Is the CCSD density matrix that of any state? Singlet CH₃B with C–H at 2.2 Å, (6e, 6o)

The model geometry, chosen for the singlet, is C3v, with these bond lengths in Å: B–C 1.54; each C–H 1.10. Angle: H1–C–H2 109°. From there C–H1, C–H2 and C–H3 are set to 2.2 Å, the pieces moving rigidly. H is the Coulomb Hamiltonian of 6 electrons in the 6 natural orbitals of a ¹A′ CASSCF/def2-SVP solution, with 4 inner orbitals (4 a′) kept full. This finite model is defined by its integrals in double precision, and its lower bounds say nothing about the continuum.

Orbitals (Cs labels; main atomic weights):
1 (a′): σ(B–C, C–H); H 1s 43%, C 2p 38%
2 (a′): σ(C–H1); C 2p 43%, H1 1s 34%
3 (a″): σ(C–H2, C–H3); H2/H3 1s 51%, C 2p 43%
4 (a′): σ*(C–H); H 1s 56%, C 2p 24%
5 (a′): σ*(C–H1); C 2p 45%, H1 1s 33%
6 (a″): σ*(C–H2, C–H3); H2/H3 1s 49%, C 2p 45%

The determinant Φ with occupations |222000⟩ lies at −63.5774 hartree. E is H's lowest singlet eigenvalue, in millihartree (mEh) from there, and −E will be called the correlation energy. Which positivity conditions do the CCSD moments break, and does that take the CCSD energy below E?

Energy bounds are rounded outwards (lower ones down, upper ones up), and the Hartree–Fock, MP2, CCSD and CCSD(T) energies towards E. The bounds' gaps, and the percentages that follow, come from the printed numbers.

⟨H⟩ is linear in the one- and two-electron density matrices (the moments), so its minimum under conditions that every state obeys is a lower bound, here certified in interval arithmetic. The minimizing moments are called the optimum. With annihilators a, occupations n = a†a and their total N, ⟨B†B⟩ ≥ 0 for any linear combination B of monomials aa (D), a†a† (Q) or a†a (G). For aaa (T1) or a†aa (T2), the three-electron terms cancel in ⟨B†B + BB†⟩ ≥ 0. The moments are spin-invariant, and obey the sum rules ⟨X(N − 6)⟩ = ⟨XS_z⟩ = 0 for X = 1 or a†a.

Full CI (95 ¹A′ functions) gives a state Ψ with the leading weights |222000⟩ 0.557, |112110⟩ 0.067, |121101⟩ 0.067, |202020⟩ 0.050, |220002⟩ 0.050, |022200⟩ 0.041. Ψ proves E ≤ −237.698 and is numerically exact, so a lower bound's gap to that is its own slack. MP2, CCSD (iterated from the CISD amplitudes) and CCSD(T) are floating-point values for the same H, on the restricted Hartree–Fock solution that Φ relaxes to. Its HOMO–LUMO gap is 0.36 hartree. In mEh from Φ, it lies at −3.118, MP2 at −137.596, CCSD at −240.458 and CCSD(T) at −245.577.

The CCSD moments are symmetrized matrix elements between its left (Λ) and right states. They obey the sum rules and give its energy, but since the two states differ, squares need not be positive. Like the optima, they are uncertified. In this selection, n with no arrow counts both spins, and S is an orbital's spin.
rounded mean of | Ψ | CCSD | DQG+T1+T2 | DQG
n₁ | 1.668 | 1.538 | 1.666 | 1.653
n₂, n₃ | 1.643 | 1.571 | 1.643 | 1.640
n₄ | 0.379 | 0.438 | 0.378 | 0.381
n₅, n₆ | 0.334 | 0.441 | 0.335 | 0.343
a†₅↑a†₅↓a₂↓a₂↑ | −0.247 | −0.299 | −0.248 | −0.269
a†₄↑a†₄↓a₁↓a₁↑ | −0.221 | −0.297 | −0.225 | −0.257
a†₄↑a†₄↓a₂↓a₂↑ | −0.084 | −0.013 | −0.082 | −0.074
S₄·S₅ | −0.066 | −0.082 | −0.066 | −0.073
S₁·S₂ | −0.062 | −0.085 | −0.062 | −0.061

An eigenvalue is the least value of a condition's mean square over B with coefficients of norm 1. For the CCSD moments:
condition | eigenvalue | its operator B
D | −0.057 | 0.77 a₄↓a₄↑ + 0.35 a₁↓a₁↑ − 0.29 a₅↓a₅↑ − 0.29 a₆↓a₆↑ + 0.20 a₄↓a₁↑ + …
Q | −0.055 | 0.68 a†₁↑a†₁↓ − 0.40 a†₂↑a†₂↓ − 0.40 a†₃↑a†₃↓ + 0.31 a†₄↑a†₄↓ − 0.19 a†₁↑a†₄↓ + …
G | −0.077 | 0.53 a†₁↑a₄↑ + 0.53 a†₁↓a₄↓ − 0.25 a†₂↑a₅↑ − 0.25 a†₂↓a₅↓ − 0.25 a†₃↑a₆↑ + …
T1 | −0.036 | 0.47 a₅↑a₄↓a₁↑ − 0.40 a₄↓a₂↑a₁↑ + 0.36 a₅↑a₂↓a₂↑ − 0.35 a₅↑a₄↑a₁↓ + 0.31 a₄↑a₂↑a₁↓ + …
T2 | −0.11 | 0.38 n₆↓a₃↑ + 0.34 n₆↑a₃↑ − 0.31 a†₃↓a₆↓a₆↑ + 0.25 n₄↑a₃↑ + 0.24 n₅↑a₃↑ + …

CCSD violates D, for example on orbitals 1 [σ(B–C, C–H)] and 4 [σ*(C–H)]. Take B₁ = a₁↓a₁↑ and B₂ = a₄↓a₄↑.
rounded mean of | Ψ | CCSD
B₁†B₁ = n₁↑n₁↓ | 0.747 | 0.635
B₂†B₂ = n₄↑n₄↓ | 0.097 | 0.089
B₁†B₂ = a†₁↑a†₁↓a₄↓a₄↑ | −0.221 | −0.297
In the last column the cross term's size exceeds the Cauchy–Schwarz limit √(0.635×0.089) = 0.238. For B = B₁ + 2B₂, ⟨B†B⟩ = 0.635 + 4×0.089 − 4×0.297 = −0.197, against 0.251 in Ψ.

CCSD violates Q, for example on orbitals 1 [σ(B–C, C–H)] and 4 [σ*(C–H)]. Take B₁ = a†₄↑a†₄↓ and B₂ = a†₁↑a†₁↓.
rounded mean of | Ψ | CCSD
B₁†B₁ = (1−n₄↑)(1−n₄↓) = 1 − n₄↑ − n₄↓ + n₄↑n₄↓ | 0.718 | 0.651
B₂†B₂ = (1−n₁↑)(1−n₁↓) = 1 − n₁↑ − n₁↓ + n₁↑n₁↓ | 0.080 | 0.097
B₁†B₂ = a₄↓a₄↑a†₁↑a†₁↓ = a†₁↑a†₁↓a₄↓a₄↑ | −0.221 | −0.297
In the last column the cross term's size exceeds the Cauchy–Schwarz limit √(0.651×0.097) = 0.251. For B = B₁ + 2B₂, ⟨B†B⟩ = 0.651 + 4×0.097 − 4×0.297 = −0.149, against 0.154 in Ψ.

CCSD violates G, for example on orbitals 1 [σ(B–C, C–H)], 2 [σ(C–H1)], 4 [σ*(C–H)] and 5 [σ*(C–H1)]. Take B₁ = a†₅↓a₁↓ and B₂ = a†₂↑a₄↑.
rounded mean of | Ψ | CCSD
B₁†B₁ = n₁↓(1−n₅↓) = n₁↓ − n₁↓n₅↓ | 0.723 | 0.599
B₂†B₂ = (1−n₂↑)n₄↑ = n₄↑ − n₂↑n₄↑ | 0.070 | 0.044
B₁†B₂ = a†₁↓a₅↓a†₂↑a₄↑ = −a†₁↓a†₂↑a₅↓a₄↑ | −0.154 | −0.199
In the last column the cross term's size exceeds the Cauchy–Schwarz limit √(0.599×0.044) = 0.162. For B = B₁ + 3B₂, ⟨B†B⟩ = 0.599 + 9×0.044 − 6×0.199 = −0.199, against 0.429 in Ψ.

CCSD violates T1, for example on orbitals 1 [σ(B–C, C–H)] and 4 [σ*(C–H)]. For B = a₄↑a₁↓a₁↑ (braces are anticommutators), {B†, B} = n₁↑n₁↓n₄↑ + (1−n₁↑)(1−n₁↓)(1−n₄↑) = 1 − n₁↑ − n₁↓ − n₄↑ + n₁↑n₁↓ + n₁↑n₄↑ + n₁↓n₄↑ has the mean 0.034 in Ψ, but −0.006 in CCSD.

CCSD violates T2, for example on orbitals 1 [σ(B–C, C–H)], 4 [σ*(C–H)] and 5 [σ*(C–H1)]. Take B₁ = a†₅↓a₄↓a₁↑ and B₂ = a†₅↓a₄↑a₁↓.
rounded mean of | Ψ | CCSD
{B₁†, B₁} = n₁↑n₄↓(1−n₅↓) + (1−n₁↑)(1−n₄↓)n₅↓ = n₅↓ + n₁↑n₄↓ − n₁↑n₅↓ − n₄↓n₅↓ | 0.082 | 0.049
{B₂†, B₂} = n₁↓n₄↑(1−n₅↓) + (1−n₁↓)(1−n₄↑)n₅↓ | 0.047 | 0.027
{B₁†, B₂} = [(1−n₅↓) + n₅↓]a†₁↑a†₄↓a₄↑a₁↓ = a†₁↑a†₄↓a₄↑a₁↓ | 0.014 | 0.044
In the last column the cross term's size exceeds the Cauchy–Schwarz limit √(0.049×0.027) = 0.036. For B = B₁ − B₂, ⟨B†B + BB†⟩ = 0.049 + 0.027 − 2×0.044 = −0.012, against 0.101 in Ψ.

The lower bounds L are:
conditions | L | gap over −E | seconds
DQ | −805.241 | 239% | 0.04
DQG | −250.205 | 5.3% | 0.08
DQG+T1 | −241.826 | 1.7% | 0.1
DQG+T1+T2 | −238.420 | 0.30% | 0.5
Each comes with an identity ⟨H⟩ − L = a sum of squares, which holds for any moments that obey the sum rules. Split by condition, the certificates found give, in mEh:
certificate | moments | D | Q | G | T1 | T2 | rounding | ⟨H⟩ − L
DQ | Ψ | 282.539 | 285.003 | – | – | – | 0.001 | 567.543
DQ | CCSD | 286.776 | 278.006 | – | – | – | 0.001 | 564.783
DQG | Ψ | 2.193 | 1.496 | 8.817 | – | – | 0.001 | 12.507
DQG | CCSD | −2.830 | 0.412 | 12.165 | – | – | 0.000 | 9.747
DQG+T1 | Ψ | 0.427 | 0.238 | 2.123 | 1.339 | – | 0.001 | 4.128
DQG+T1 | CCSD | −1.909 | −2.442 | 2.173 | 3.546 | – | 0.000 | 1.368
DQG+T1+T2 | Ψ | 0.054 | 0.057 | 0.219 | 0.017 | 0.373 | 0.002 | 0.722
DQG+T1+T2 | CCSD | −2.620 | −2.420 | 1.061 | 0.601 | 1.339 | 0.001 | −2.038

Only DQG+T1+T2 shows that CCSD is below E, and puts it at least 2.038 mEh below (about 0.86% of −E). The most negative term of the DQG+T1+T2 certificate is from D. DQG+T1 already shows that CCSD(T) is below E, and DQG+T1+T2 puts it at least 7.157 mEh below (about 3.0% of −E). MP2 is at least 100.102 mEh above E (about 42% of −E).